Glauber dynamics of the Ising antiferromagnet in a field on the stack of honeycomb layers

Every site of the stack of honeycomb layers (each site has 3 in-plane bonds and 2 interlayer bonds) has a spin + or −. A configuration's weight has a factor 4/5 per in-plane bond with equal spins, 2/3 per interlayer bond with equal spins and 3 per +. At rate 1 each site is redrawn given the rest. Bound the generator's least nonzero decay rate Δ, for all large periodic systems whose sides are multiples of 6 cells.

All bounds and ranges are rounded outwards (lower limits down, upper ones up). The percentage width comes from the printed bounds.

Dobrushin's bound. A one-site difference between two coupled copies heals at rate 1. It spreads to a neighbour no faster than its influence, the total variation by which it changes that neighbour's law. So Δ ≥ 1 − Σ influence. Throughout, outside neighbours are treated as independent, even if shared or adjacent, which only adds cases. A site's law, as one neighbour (the partner) changes, with one row for each value of its odds:
other neighbours | odds +:− without the partner | P(+) if the partner is +, − | influence (decimals rounded up)
in-plane bond (largest only):
in-plane ++, interlayer ++ | 64:75 | 256/631, 16/31 | 0.1105
in-plane ++, interlayer +− | 48:25 | 192/317, 12/17 | 540/5389
in-plane ++, interlayer −− | 108:25 | 432/557, 27/32 | 0.0682
in-plane +−, interlayer ++ | 4:3 | 16/31, 5/8 | 27/248
in-plane +−, interlayer +− | 3:1 | 12/17, 15/19 | 27/323
in-plane +−, interlayer −− | 27:4 | 27/32, 135/151 | 243/4832
in-plane −−, interlayer ++ | 25:12 | 5/8, 125/173 | 135/1384
in-plane −−, interlayer +− | 75:16 | 15/19, 375/439 | 540/8341
interlayer bond:
in-plane +++, interlayer + | 128:125 | 256/631, 192/317 | 0.2000
in-plane +++, interlayer − | 288:125 | 192/317, 432/557 | 0.1700
in-plane ++−, interlayer + | 8:5 | 16/31, 12/17 | 100/527
in-plane ++−, interlayer − | 18:5 | 12/17, 27/32 | 75/544
in-plane +−−, interlayer + | 5:2 | 5/8, 15/19 | 25/152
in-plane +−−, interlayer − | 45:8 | 15/19, 135/151 | 300/2869
in-plane −−−, interlayer + | 125:32 | 125/173, 375/439 | 0.1317
in-plane −−−, interlayer − | 1125:128 | 375/439, 3375/3631 | 0.0753
With the largest influences rounded up, 1 − (3·0.1105 + 2·1/5) gives Δ ≥ 0.2685.

Pairs. Minus the generator is a sum H of projectors hₓ = 1 − (conditional average over site x), which commute unless adjacent, so H² ≥ H + Σ{h,h′} over bonds. Also {h,h′} ≥ −c(h + h′), with c the two sites' maximal correlation given the rest. The largest distinct values:
bond | their odds without each other | joint weights | c²
in-plane | 64:75, 64:75 | [[4096,6000], [6000,5625]] | 0.0122
interlayer | 128:125, 128:125 | [[16384,24000], [24000,15625]] | 0.0400
So the largest c on each bond equals the largest influence, and this gains nothing on Dobrushin.

The coefficient of h may depend on the other sites, which h leaves alone. An exact check shows {h,h′} + ah + a′h′ ≥ 0 with these a, listed by the site's odds without its partner, for partner +, −:
interlayer bond: 128:125 → 0.18, 0.23; 288:125 → 0.15, 0.23; 1125:128 → 0.07, 0.23; 8:5 → 0.17, 0.24; 18:5 → 0.13, 0.22; 45:8 → 0.09, 0.22; 125:32 → 0.11, 0.26; 5:2 → 0.15, 0.24
in-plane bond: 64:75 → 0.1, 0.13; 108:25 → 0.07, 0.11; 75:16 → 0.06, 0.11; 675:64 → 0.04, 0.07; 48:25 → 0.09, 0.13; 4:3 → 0.1, 0.14; 27:4 → 0.05, 0.09; 25:12 → 0.08, 0.14; 3:1 → 0.08, 0.13
Over its bonds, a site's a add up, for example, to 2·0.18 + 3·0.1 = 0.66 amid in-plane +++, interlayer ++; 0.23 + 0.15 + 3·0.09 = 0.65 amid in-plane +++, interlayer +−; 2·0.17 + 0.13 + 2·0.1 = 0.67 amid in-plane ++−, interlayer ++; 0.24 + 0.13 + 0.13 + 2·0.08 = 0.66 amid in-plane ++−, interlayer +−; 2·0.22 + 0.11 + 2·0.05 = 0.65 amid in-plane ++−, interlayer −−; 2·0.15 + 2·0.14 + 0.08 = 0.66 amid in-plane +−−, interlayer ++; 0.09 + 0.24 + 0.06 + 2·0.13 = 0.65 amid in-plane +−−, interlayer +−. The largest possible sum is 0.67, so Δ ≥ 0.33.

Clusters. A semidefinite program shares the products in H² among the bonds and the connected sets of k sites, so that each set's Σb{h,h′} + Σah is ≥ 0 for every boundary. Then Δ ≥ 1 − Σa, summed over the sets that contain a site.
k | shapes | boundary cases | Δ ≥ (each a constant) | Δ ≥ (each a depends on the neighbours) | unknowns in the latter | seconds
2 | 2 | 81 | 0.2687 | 0.369 | 34 | 0.04
3 | 3 | 927 | 0.290 | 0.377 | 163 | 1
Without the positive products of non-neighbours, k = 3 gives 0.374.

Upper bound. Δ ≤ ⟨H²⟩/⟨H⟩ for any test function. Take Σεₓuₓ, with u = 1, −1 on +, − and ε alternating in sign. With dₓ = hₓuₓ, the ratio is 1 + 2Σ_bonds Re(ε*ε′)⟨dd′⟩/Σ_sites |ε|²⟨d²⟩. Each average lies between its extremes over all boundary conditions of a surrounding patch:
patch | ⟨d²⟩ | ⟨dd′⟩ in-plane | ⟨dd′⟩ interlayer | Δ ≤
10 sites (0.02 s) | 0.701 to 0.941 | 0.0581 to 0.0991 | 0.113 to 0.173 | 0.575
14 sites (0.03 s) | 0.718 to 0.923 | 0.0601 to 0.0952 | 0.116 to 0.165 | 0.554
20 sites (0.5 s) | 0.734 to 0.887 | 0.0625 to 0.0912 | 0.119 to 0.159 | 0.521
Per cell, the last is 1 + (−6·0.0625 − 4·0.119)/(2·0.887). So 0.377 ≤ Δ ≤ 0.521, a width of 28% of the upper bound.